Inner projections for two electrons on a 3-sphere, with truncated Coulomb repulsion

Two electrons on the surface of a 3-sphere in ℝ⁴ have H = −½(∇₁² + ∇₂²) + V, with V = 1/(0.5 + r) along the chord r, for unit radius. E is the lowest level of symmetry ³D°, whose states are functions of r times (x₁y₂ − x₂y₁)(z₁ + z₂) + (x₁z₂ − x₂z₁)(y₁ + y₂).

Bounds are rounded outwards (lower ones down, upper ones up). Gaps come from the printed numbers.

Write the state as f(r) times the free state with orbital momenta 1 and 2. On f, H = 11/2 + K + V, and means ⟨…⟩ have the weight r⁴(4 − r²)^(5/2) on [0, 2]. Here Krᵏ = ¼k(k + 10) rᵏ − k(k + 3) rᵏ⁻², so Kr² = −10 + 6r² and Kr³ = −18r + (39/4)r³. Its levels are 0, 6, 14, … ⟨Krᵏ⟩ = 0 and ⟨r⟩ = μ = (8192/2079)/π ≈ 1.254254 give ⟨r²⟩ = 5/3, ⟨r³⟩ = (24/13)μ, ⟨r⁴⟩ = 10/3, ⟨r⁵⟩ = (256/65)μ, ⟨r⁶⟩ = 15/2 and ⟨r⁷⟩ = (2048/221)μ.

Schwarz's inequality gives V ≥ |g⟩⟨g|/⟨g²/V⟩ for any g. Choosing g = (K − ε)f makes this weaker repulsion solvable: it lifts as many of K's levels above ε as the quadratic form G = ⟨fg⟩ + ⟨g²/V⟩ has negative directions. Try f = 1, with Kf = 0 and 1/V = 0.5 + r:
⟨(0.5 + r)f²⟩ = ⟨1/2 + r⟩ = 1/2 + μ.
So G ≈ 1.7543ε² − ε, negative from 0 to 0.570. Hence E − 11/2 ≥ 0.570.

At ε = 0.587, one level must be lifted:
f = 1 + 0.055r² − 0.015r³
g = −1.137 + 0.27r + 0.297715r² − 0.137445r³
⟨fg⟩ ≈ ⟨−1.137 + 0.27r + 0.23518r² − 0.10554r³ + 0.0123243r⁴ − 0.0120252r⁵ + 0.00206168r⁶⟩ ≈ −0.65363
⟨g²/V⟩ ≈ ⟨0.646385 + 0.985779r − 0.916032r² − 0.367446r³ + 0.480523r⁴ − 0.0265055r⁵ − 0.0723933r⁶ + 0.0188911r⁷⟩ ≈ 0.65268.
G ≈ −0.00095 < 0, so E − 11/2 ≥ 0.587. Bazley's projection on 1, 2, 4, 8 and 16 of K's eigenfunctions gives 0.570, 0.5856, 0.58795, 0.5881381 and 0.58814529.

Building f from the first n of 1, r², r³, …, with Rayleigh–Ritz in the same, encloses E − 11/2. Gaps are relative to V's shift of this level, about 0.588.
n | lower | upper | gap | time
2 | 0.5856 | 0.5883 | 0.46% | 10 ms
3 | 0.58785 | 0.58816 | 0.053% | 10 ms
4 | 0.588111 | 0.588147 | 0.0061% | 10 ms
6 | 0.58814496 | 0.58814545 | 8.3×10⁻⁵% | 30 ms
8 | 0.5881454326 | 0.5881454400 | 1.3×10⁻⁶% | 40 ms
So 6.0881454326 ≤ E ≤ 6.0881454400.